The minimal polynomial of six Pauli strings on two qubits

Each site has a spin ½ with Pauli matrices X, Y, Z, and a string is a product of these. Without writing a matrix, find the lowest eigenvalue E₀ of
  (a) H = 2X₁ − Y₁ − Z₁X₂ + Y₁X₂ + 2X₁Z₂ + 2Z₁Z₂
  (b) H = X₁ + Y₁ + Z₁X₂ + Y₁X₂ − X₁Z₂ − Z₁Z₂
  (c) H = −2X₁ + 2Y₁ − Z₁X₂ − 3Y₁X₂ + 3X₁Z₂ − Z₁Z₂

Bounds are rounded outwards (lower ones down, upper ones up). Percentages come from the rounded numbers as printed, and are rounded up.

(a) In H², only commuting pairs leave cross terms:
  2(2X₁)(2X₁Z₂) = 8Z₂
  2(−Y₁)(Y₁X₂) = −2X₂
  2(−Z₁X₂)(2X₁Z₂) = −4Y₁Y₂
  2(Y₁X₂)(2X₁Z₂) = −4Z₁Y₂
  2(Y₁X₂)(2Z₁Z₂) = 4X₁Y₂
Multiplying on,
  H² = 15 + 8Z₂ − 2X₂ − 4Y₁Y₂ − 4Z₁Y₂ + 4X₁Y₂
  H³ = 46X₁ − 17Y₁ − 23Z₁X₂ + 33Y₁X₂ + 54X₁Z₂ + 34Z₁Z₂ − 4Y₁Z₂ + 18Z₁ + 4X₁X₂ + 12Y₂
  H⁴ = 341 + 240Z₂ − 60X₂ − 120Y₁Y₂ − 120Z₁Y₂ + 120X₁Y₂

Try H⁴ = a + bH + cH² + dH³. Four of the coefficients require
  Z₂: 8c = 240
  Y₁Z₂: −4d = 0
  constant: a + 15c = 341
  X₁: 2b + 46d = 0
The only solution is a = −109, b = 0, c = 30, d = 0, and it fits every string. No lower degree works, so the eigenvalues are exactly the roots of x⁴ − 30x² + 109. The largest x² is 15 + 2√29 ≈ 25.7703, so E₀ = −√(15 + 2√29).

For comparison, take the state (unnormalized, with Z = 1 on ↑):
  (3 + i)|↑↑⟩ + (1 − 2i)|↑↓⟩ − 5|↓↑⟩ + |↓↓⟩ on sites 1 and 2, with ⟨X₁⟩ = −28/41, ⟨Y₁⟩ = 14/41, ⟨X₁Z₂⟩ = −32/41, ⟨Y₁X₂⟩ = −22/41, ⟨Z₁X₂⟩ = 12/41, ⟨Z₁Z₂⟩ = −19/41
This gives ⟨H⟩ = 2·(−28/41) − 14/41 − 12/41 − 22/41 + 2·(−32/41) + 2·(−19/41) = −206/41 ≤ −5.0243. So −5.0765 ≤ E₀ ≤ −5.0764, and that state misses at most 1.1% of E₀.

(b) The cross terms are
  2(X₁)(−X₁Z₂) = −2Z₂
  2(Y₁)(Y₁X₂) = 2X₂
  2(Z₁X₂)(−X₁Z₂) = −2Y₁Y₂
  2(Y₁X₂)(−X₁Z₂) = 2Z₁Y₂
  2(Y₁X₂)(−Z₁Z₂) = −2X₁Y₂
Multiplying on,
  H² = 6 − 2Z₂ + 2X₂ − 2Y₁Y₂ + 2Z₁Y₂ − 2X₁Y₂
  H³ = 8X₁ + 8Y₁ + 8Z₁X₂ + 12Y₁X₂ − 12X₁Z₂ − 8Z₁Z₂ + 4Z₁ − 4Y₂
  H⁴ = 56 − 24Z₂ + 24X₂ − 24Y₁Y₂ + 24Z₁Y₂ − 24X₁Y₂

Try H⁴ = a + bH + cH² + dH³. Four of the coefficients require
  Z₂: −2c = −24
  Z₁: 4d = 0
  constant: a + 6c = 56
  X₁: b + 8d = 0
The only solution is a = −16, b = 0, c = 12, d = 0, which fits every string and gives x⁴ − 12x² + 16 = (x² − 2x − 4)(x² + 2x − 4). The factor x² + 2x − 4 first vanishes at −1 − √5 ≈ −3.24 and x² − 2x − 4 first vanishes at 1 − √5 ≈ −1.24. The lowest root is −1 − √5 ≈ −3.2361.

Dividing out that root leaves q(x) = x³ + (−1 − √5)x² + (−6 + 2√5)x − 4 + 4√5, with q(E₀) = −40 − 8√5, and the projector on the lowest level is
  q(H)/q(E₀) = (1/4)[1 − (√5/5)X₁ − (√5/5)Y₁ − (√5/5)Z₁X₂ + (−1/2 − √5/10)Y₁X₂ + (1/2 + √5/10)X₁Z₂ + (√5/5)Z₁Z₂ − (√5/5)Z₂ + (√5/5)X₂ − (√5/5)Y₁Y₂ + (√5/5)Z₁Y₂ − (√5/5)X₁Y₂ + (−1/2 + √5/10)Z₁ + (1/2 − √5/10)Y₂].
Its trace is 4·(1/4) = 1, the number of ground states, and each coefficient in the bracket is that string's mean over them. As a check, ⟨H⟩ = −√5/5 − √5/5 − √5/5 − 1/2 − √5/10 − 1/2 − √5/10 − √5/5 = −1 − √5.

(c) The cross terms are
  2(−2X₁)(3X₁Z₂) = −12Z₂
  2(2Y₁)(−3Y₁X₂) = −12X₂
  2(−Z₁X₂)(3X₁Z₂) = −6Y₁Y₂
  2(−3Y₁X₂)(3X₁Z₂) = 18Z₁Y₂
  2(−3Y₁X₂)(−Z₁Z₂) = 6X₁Y₂
Multiplying on,
  H² = 28 − 12Z₂ − 12X₂ − 6Y₁Y₂ + 18Z₁Y₂ + 6X₁Y₂
  H³ = −92X₁ + 92Y₁ − 46Z₁X₂ − 168Y₁X₂ + 168X₁Z₂ − 46Z₁Z₂ − 18Y₁Z₂ + 24Z₁ + 18X₁X₂ − 24Y₂
  H⁴ = 1468 − 672Z₂ − 672X₂ − 336Y₁Y₂ + 1008Z₁Y₂ + 336X₁Y₂

Try H⁴ = a + bH + cH² + dH³. Four of the coefficients require
  Z₂: −12c = −672
  Y₁Z₂: −18d = 0
  constant: a + 28c = 1468
  X₁: −2b − 92d = 0
The only solution is a = −100, b = 0, c = 56, d = 0, which fits every string and gives x⁴ − 56x² + 100 = (x² − 6x − 10)(x² + 6x − 10). The factor x² + 6x − 10 first vanishes at −3 − √19 ≈ −7.36 and x² − 6x − 10 first vanishes at 3 − √19 ≈ −1.36. The lowest root is −3 − √19 ≈ −7.3589.

Now q(x) = x³ + (−3 − √19)x² + (−28 + 6√19)x − 30 + 10√19, with q(E₀) = −456 − 72√19, and
  q(H)/q(E₀) = (1/4)[1 + (2√19/19)X₁ − (2√19/19)Y₁ + (√19/19)Z₁X₂ + (1/2 + 3√19/38)Y₁X₂ + (−1/2 − 3√19/38)X₁Z₂ + (√19/19)Z₁Z₂ − (2√19/19)Z₂ − (2√19/19)X₂ − (√19/19)Y₁Y₂ + (3√19/19)Z₁Y₂ + (√19/19)X₁Y₂ + (3/10 − 9√19/190)Y₁Z₂ + (−2/5 + 6√19/95)Z₁ + (−3/10 + 9√19/190)X₁X₂ + (2/5 − 6√19/95)Y₂].
Its trace is 4·(1/4) = 1. As a check, ⟨H⟩ = −2·(2√19/19) + 2·(−2√19/19) − √19/19 − 3·(1/2 + 3√19/38) + 3·(−1/2 − 3√19/38) − √19/19 = −3 − √19.